³¹P in Elliott's model with Majorana exchange, spin–orbit coupling and pairing: Casimir bounds

³¹P is modelled as seven protons and eight neutrons in the sd shell, a finite basis of six oscillator orbitals, outside ¹⁶O. In MeV,
H = −0.05 Q·Q − M − 0.5 Σl·s − 0.4 P,
where Q = Σ √(16π/5) r²Y₂ is Elliott's quadrupole operator within the shell (oscillator length 1), M sums the exchange of positions over all pairs, Σl·s is the spin–orbit coupling, and P is isovector pairing, which has the eigenvalue 6 on one fully coherent L = S = 0 pair. Bound the ground-state energy E.

Bounds are rounded outwards (lower ones down, upper ones up). Gaps come from the printed numbers.

E is at least the sum of the terms' separate minima, which group theory bounds. Q·Q = 4C − 3L(L + 1) ≤ 4C, with the SU(3) Casimir C = λ² + μ² + λμ + 3λ + 3μ. The orbital symmetry is a Young diagram of 15 boxes, with at most four columns (for the four spin–isospin states). Its greatest C comes from giving its rows to orbitals (n_z, n_x, n_y) in an extreme order, with λ = Σ(n_z − n_x) and μ = Σ(n_x − n_y). For [4 4 4 3],
4·(2,0,0) + 4·(1,1,0) + 4·(0,2,0) + 3·(1,0,1) = (15, 12, 3), so (λ, μ) = (3, 9) and C = 153.
Another order gives 4·(2,0,0) + 4·(1,1,0) + 4·(1,0,1) + 3·(0,2,0) = (16, 10, 4), so (λ, μ) = (6, 6) and C = 144.
M is fixed by the diagram, as pairs in a row minus pairs in a column: 21 − 21 = 0.
The best eight of the 14 diagrams are:
diagram | quanta | (λ, μ) | C | M | −0.2 C − M
[4 4 4 3] | (15, 12, 3) | (3, 9) | 153 | 0 | −30.6
[4 4 4 2 1] | 4·(2,0,0) + 4·(1,1,0) + 4·(0,2,0) + 2·(1,0,1) + (0,1,1) = (14, 13, 3) | (1, 10) | 144 | −3 | −25.8
[4 4 3 3 1] | 4·(2,0,0) + 4·(1,1,0) + 3·(1,0,1) + 3·(0,2,0) + (0,1,1) = (15, 11, 4) | (4, 7) | 126 | −5 | −20.2
[4 4 3 2 2] | 4·(2,0,0) + 4·(1,1,0) + 3·(0,2,0) + 2·(1,0,1) + 2·(0,1,1) = (14, 12, 4) | (2, 8) | 114 | −7 | −15.8
[4 4 4 1 1 1] | 4·(2,0,0) + 4·(1,1,0) + 4·(1,0,1) + (0,2,0) + (0,1,1) + (0,0,2) = (16, 7, 7) | (9, 0) | 108 | −6 | −15.6
[4 4 3 2 1 1] | 4·(2,0,0) + 4·(1,1,0) + 3·(1,0,1) + 2·(0,2,0) + (0,1,1) + (0,0,2) = (15, 9, 6) | (6, 3) | 90 | −9 | −9
[4 3 3 3 2] | 4·(2,0,0) + 3·(1,1,0) + 3·(1,0,1) + 3·(0,2,0) + 2·(0,1,1) = (14, 11, 5) | (3, 6) | 90 | −10 | −8
[4 4 2 2 2 1] | 4·(2,0,0) + 4·(1,1,0) + 2·(1,0,1) + 2·(0,2,0) + 2·(0,1,1) + (0,0,2) = (14, 10, 6) | (4, 4) | 72 | −12 | −2.4

Next, l·s is 1 in d5/2, 0 in s1/2 and −3/2 in d3/2. Filling in that order with protons and with neutrons, Σl·s ≤ [6·1 + 1·0] + [6·1 + 2·0] = 12. The SO(5) quasi-spin Casimir gives P = (15 − v)(15 − v)/8 + [t(t + 1) − T(T + 1)]/2, when v nucleons of isospin t are unpaired. For T ≥ 1/2, its greatest values are 49/2 at (v, t, T) = (1, 1/2, 1/2), 23 at (1, 1/2, 3/2), 41/2 at (1, 1/2, 5/2), 39/2 at (3, 3/2, 1/2) and 18 at (3, 1/2, 1/2). Together, E ≥ −30.6 − 0.5·12 − 0.4·(49/2) = −46.4 MeV.

The density-matrix conditions DQG (⟨O†O⟩ ≥ 0 for O quadratic in the nucleon operators) and T1, T2 (⟨O†O + OO†⟩ ≥ 0 for cubic O), averaged over isospin with ⟨T²⟩ ≥ 3/4, treat the terms together. The caps Q·Q ≤ 612, M ≤ 0, Σl·s ≤ 12 and P ≤ 49/2 can be added to them. Gaps to the best upper bound are shares of the quadrupole energy's cap, 30.6 MeV, and the relaxations' means are uncertified.
method | bound | gap | ⟨Q·Q⟩ | ⟨M⟩ | ⟨Σl·s⟩ | ⟨P⟩ | time
separate minima | ≥ −46.40 | 34% | – | – | – | – | –
DQG | ≥ −52.46 | 54% | 803.46 | 1.45 | 0.58 | 26.35 | 70 ms
DQG, caps | ≥ −42.79 | 22% | 612.00 | 0.00 | 4.77 | 24.50 | 90 ms
DQG, T1, T2 | ≥ −41.77 | 19% | 651.83 | 1.09 | 1.02 | 18.95 | 0.8 s
DQG, T1, T2, caps | ≥ −40.46 | 15% | 612.00 | 0.00 | 2.64 | 21.34 | 0.7 s
Hartree–Fock | ≤ −31.46 | – | 538.91 | −0.07 | 0.80 | 10.49 | 0.2 s
diagonalization | ≤ −35.97 | – | 597.32 | −0.17 | 1.04 | 14.42 | 6 s

The DQG optimum exceeds Q·Q's cap by 191.46, M's cap by 1.45 and P's cap by 1.85. Adding one cap alone raises its bound to −43.90 for Q·Q, −49.68 for M and −52.27 for P, and the other changes nothing to these digits. With T1 and T2, the optimum exceeds Q·Q's cap by 39.83 and M's cap by 1.09. In the best trial state, the terms fall short of their caps by 0.05·(612 − 597.32) ≈ 0.73 MeV (Q·Q), 1·(0 − (−0.17)) ≈ 0.17 MeV (M), 0.5·(12 − 1.04) ≈ 5.48 MeV (Σl·s) and 0.4·(24.5 − 14.42) ≈ 4.03 MeV (P). In all, −40.46 ≤ E ≤ −35.97 MeV, with the lower bound from the row for DQG, T1, T2 and caps, whose own certificate isn't printed. Since no other term can pass its cap, the ground state has ⟨Q·Q⟩ ≥ (35.97 − 1·0 − 0.5·12 − 0.4·(49/2))/0.05 ≥ 403.